A Delsarte–Yudin test of the axes through the 2-element subsets of 13 objects as a ground state of 1/r⁴ on ℝP¹¹

N = 78 undirected axes in ℝ¹² act as classical particles. Two at an angle θ have the distance r = sin θ. The energy E sums 1/r⁴ over all 3003 pairs, and E₀ is its minimum. The candidate is the axes through the vectors in ℝ¹³ with 2 entries 11 and 11 entries −2, normalized, in the hyperplane of zero sum.

Bounds are rounded outwards (lower ones down, upper ones up). Unlike other decimals, differences from a bound (also as percentages) use its printed value.

Each has squared length 286. Moving j of the positive entries, in C(2, j) C(11, j) ways, lowers the dot product by 169j, so the inner product of the unit vectors is 1 − (13/22)j. For axes these inner products are squared.

With t = cos²θ, a pair has f(t) = 1/(1 − t)². The zonal polynomials of ℝP¹¹ are P₁ = (12t − 1)/11, P₂ = (224t² − 84t + 3)/143, P₃ = (384t³ − 288t² + 48t − 1)/143, … Decimals are calculated from unrounded values, and then rounded.
t | partners n | f | P₁ | P₂ | P₃
4/121 | 55 | 14641/13689 | −73/1331 | 527/161051 | 0.0019994
81/484 | 22 | 234256/162409 | 122/1331 | −5388/161051 | 0.0053616
So E/N = ½ Σ n f = 45.2787. The candidate's structure factors S_k = 1 + Σ n P_k are S₁ = 0, S₂ = 6500/14641, S₃ = 1.2279, so it's a 1-design. Any configuration's S_k are sums of squares, and for h = Σ c_k P_k,
2E/N = 78c₀ − h(1) + Σ n (f − h) + Σ_(k≥1) c_k S_k.
A bound needs h ≤ f and c₁, c₂, … ≥ 0.

Interpolating f at its own 4/121, 4/121, 81/484, 81/484 gives Newton coefficients 14641/13689, 2.21222, 4.19955, 6.8964, and h = 1.25267 + 3.72809 P₁ + 4.95504 P₂ + 2.56819 P₃. It proves E₀/N ≥ 42.602, and misses the candidate by (c₂S₂ + c₃S₃)/2 ≈ 2.68.

With S₁ = 0 the 77 partners have the mean t = 1/14, so Jensen's inequality suggests a tangent there. At t = 1/14, f = 196/169 and f′ = 5488/2197, so the tangent is h = 7840/6591 + (15092/6591) P₁. The slack f − h = (196/2197)(t − 1/14)²(41 − 28t)/(1 − t)² is nonnegative on [0, 1). Hence E₀/N ≥ (78c₀ − h(1))/2 = (78 × 7840/6591 − 588/169)/2, and
44.650 ≤ E₀/N ≤ 45.279.

These bounds differ by 0.629, which is 17% of the 3.61 saved over random positions. Of the slack, 24.7% comes from t = 4/121 and 75.3% from t = 81/484. The candidate is not a ground state: numerical descent reaches a verified E/N ≤ 44.831, which is below the candidate's E/N by 0.448, or 71% of the gap. So 44.650 ≤ E₀/N ≤ 44.831.